Matching powers in a factorization for a sextic double well

(a) A particle on the line has H = −d²/dx² + V with V = 9x⁶/4 + 3x⁵/2 − 11x⁴/4 + 7x³/2 − 5x²/4 − 4x (ħ²/2m = 1). E₀ is its lowest energy. Choose the factorization so as to cancel as much of V as possible. Does it give E₀ exactly?
(b) As in (a), with V = 9x⁶/4 + 9x⁵ + 6x⁴ − 3x³/2 + 25x²/4 − 9x.

Bounds are rounded outwards (lower ones down, upper ones up). Gaps and percentages come from the rounded numbers as printed.

(a) For real W(x), integrating ‖ψ′ + Wψ‖² by parts gives H = A†A + U, with A = d/dx + W and U = V + W′ − W². As A†A ≥ 0, E₀ ≥ inf U, and a number lies under U if the difference can be written with no negative term. Take W = ax³ + bx² + kx + s, and cancel the coefficients in U of
  x⁶: 9/4 − a² = 0, take a = 3/2
  x⁵: 3/2 − 2ab = 3/2 − 3b = 0, so b = 1/2
  x⁴: −2ak − b² − 11/4 = −3k − 3 = 0, so k = −1
  x³: −2as − 2bk + 7/2 = 9/2 − 3s = 0, so s = 3/2

With W = 3x³/2 + x²/2 − x + 3/2,
  W′ = 9x²/2 + x − 1 and W² = 9x⁶/4 + 3x⁵/2 − 11x⁴/4 + 7x³/2 + 5x²/2 − 3x + 9/4
  U = 3x²/4 − 13/4
  U + 13/4 = 3x²/4 ≥ 0
so E₀ ≥ −13/4 = −3.25, though not with equality, as U isn't constant.

It pays to cancel less. For W = 5x³/4 − 3x/2 + 7/8,
  W′ = 15x²/4 − 3/2 and W² = 25x⁶/16 − 15x⁴/4 + 35x³/16 + 9x²/4 − 21x/8 + 49/64
  U = 11x⁶/16 + 3x⁵/2 + x⁴ + 21x³/16 + x²/4 − 11x/8 − 145/64
  U + 43/16 = (x + 3/2)²[(11/16)x²(x − 9/22)² + (361/352)(x − 297/722)² + 929/92416] + (1/32)(x − 7/16)² + 23/8192 ≥ 0
so E₀ ≥ −43/16 > −2.69.

Upper bound. The mean energy of any trial state is at least E₀. Take ψ = φ = e^(−3(x + 4/3)²), so that ψ′/φ = −6x − 8. Averaging over the normalized φ², x is Gaussian with mean −4/3 and variance 1/12, so ⟨x⟩ = −4/3, ⟨x²⟩ = 67/36, ⟨x³⟩ = −73/27, ⟨x⁴⟩ = 5275/1296, ⟨x⁵⟩ = −6151/972 and ⟨x⁶⟩ = 472789/46656. Then
  kinetic = ⟨36x² + 96x + 64⟩ = 67 − 128 + 64 = 3
  potential = ⟨9x⁶/4 + 3x⁵/2 − 11x⁴/4 + 7x³/2 − 5x²/4 − 4x⟩ = 472789/20736 − 6151/648 − 58025/5184 − 511/54 − 335/144 + 16/3 = −30005/6912
and E₀ ≤ 3 − 30005/6912 = −9269/6912 < −1.34.

So −2.69 ≤ E₀ ≤ −1.34, a gap of 21% of the zero-point energy (6.35). Numerically (uncertified) E₀ ≈ −2.022. On the same scale the lower bounds −3.25 and −2.69 miss it by 19% and 11%, and the upper by 11%.

(b) Take W = ax³ + bx² + kx + s, and cancel the coefficients in U of
  x⁶: 9/4 − a² = 0, take a = 3/2
  x⁵: 9 − 2ab = 9 − 3b = 0, so b = 3
  x⁴: −2ak − b² + 6 = −3k − 3 = 0, so k = −1
  x³: −2as − 2bk − 3/2 = 9/2 − 3s = 0, so s = 3/2

With W = 3x³/2 + 3x² − x + 3/2,
  W′ = 9x²/2 + 6x − 1 and W² = 9x⁶/4 + 9x⁵ + 6x⁴ − 3x³/2 + 10x² − 3x + 9/4
  U = 3x²/4 − 13/4
  U + 13/4 = 3x²/4 ≥ 0
so E₀ ≥ −13/4 > −3.3, though not with equality, as U isn't constant.

Upper bound. Take ψ = φ = e^(−2(x − 1/4)²), so that ψ′/φ = 1 − 4x. Averaging over the normalized φ², x is Gaussian with mean 1/4 and variance 1/8, so ⟨x⟩ = 1/4, ⟨x²⟩ = 3/16, ⟨x³⟩ = 7/64, ⟨x⁴⟩ = 25/256, ⟨x⁵⟩ = 81/1024 and ⟨x⁶⟩ = 331/4096. Then
  kinetic = ⟨16x² − 8x + 1⟩ = 3 − 2 + 1 = 2
  potential = ⟨9x⁶/4 + 9x⁵ + 6x⁴ − 3x³/2 + 25x²/4 − 9x⟩ = 2979/16384 + 729/1024 + 75/128 − 21/128 + 75/64 − 9/4 = 3891/16384
and E₀ ≤ 2 + 3891/16384 = 36659/16384 < 2.3.

So −3.3 ≤ E₀ ≤ 2.3, a gap of 50% of the zero-point energy (11.3). Numerically (uncertified) E₀ ≈ 1.10. On the same scale the lower bound misses it by 39%, and the upper by 11%.